Eight bosons on Haldane's sphere at 2l = 27 with V₀ and V₂ repulsion

N = 8 bosons share the 28 orbitals of one Landau level on a sphere, a finite shell with l = 27/2. That is one flux quantum below the value 2l = 4 N − 4 of Laughlin's ν = 1/4 state. With n_m the number of pairs of angular momentum 2l − m (m even), and Haldane's pseudopotentials V_m as coefficients,
H = n₀ + 0.25 n₂.
Bound the ground-state energy E.

After allowing for any numerical error, bounds are rounded outwards (lower ones down, upper ones up). Gaps come from the printed numbers.

The 14 numbers n_m ≥ 0 sum to 28. Spread evenly over the pair states they give 4.67, the mean energy of all 2.4×10⁷ states. The occupations 1000000300000000000300000001 of the L_z orbitals give E ≤ 2.22. An unrestricted condensate (0.3 s) gives E ≤ 3.46. The best vector in 361,384 occupation states (41 s) gives E ≤ 0.12. Gaps to the best upper bound are given as shares of the 4.55 gained below that mean.

Minimizing ⟨H⟩ over mean n_m, under conditions that every state obeys, bounds E from below. The rank-k density multipole has the square G_k = 8 + 2 Σ R_k(m) n_m ≥ 0, where the 6j symbol in R_k(m) = 28(−1)^m{27/2 27/2 27−m; 27/2 27/2 k} makes it a polynomial in x = (27 − m)(28 − m)/391.5 − 1: R₁ = x, R₂ = (783 x² + 2 x − 261)/520.
The G_k with k ≤ 8 leave the bound at the trivial 0. So does the full linear program, which leaves a gap of 2.6%.

In all, 0.00 ≤ E ≤ 0.12. The lower bound doesn't even rule out a zero-energy state.

The mean n_m for m ≤ 18 at each optimum, and the structure factor from all the unrounded n_m (uncertified):
m | x | spread evenly | linear program | best trial
0 | 0.93 | 3.79 | 0 | 6×10⁻⁵
2 | 0.66 | 3.52 | 0 | 0.44
4 | 0.41 | 3.24 | 9.20 | 6.95
6 | 0.18 | 2.97 | 6.23 | 4.53
8 | −0.03 | 2.69 | 0 | 2.87
10 | −0.22 | 2.41 | 0 | 2.14
12 | −0.39 | 2.14 | 0 | 2.13
14 | −0.54 | 1.86 | 0 | 2.18
16 | −0.66 | 1.59 | 8.71 | 2.09
18 | −0.77 | 1.31 | 3.19 | 1.78
G_k/8 for k = 1, …, 12, linear program: 0, 0.54, 0, 0, 2.85, 1.57, 0.08, 1.35, 0, 1.05, 1.52, 0.80.
Best trial: 0.01, 0.08, 0.33, 0.96, 1.65, 1.32, 0.93, 0.73, 0.73, 0.89, 1.10, 1.30.

With the same H and other fluxes, these conditions give only E ≥ 0, and the upper bounds are 0.28 at 2l = 25, 0.19 at 2l = 26, 0.12 at 2l = 27 and 0.01 at 2l = 28.
The cusp E(26) + E(28) − 2E(27) lies between −0.24 and 0.20, which leaves its sign open.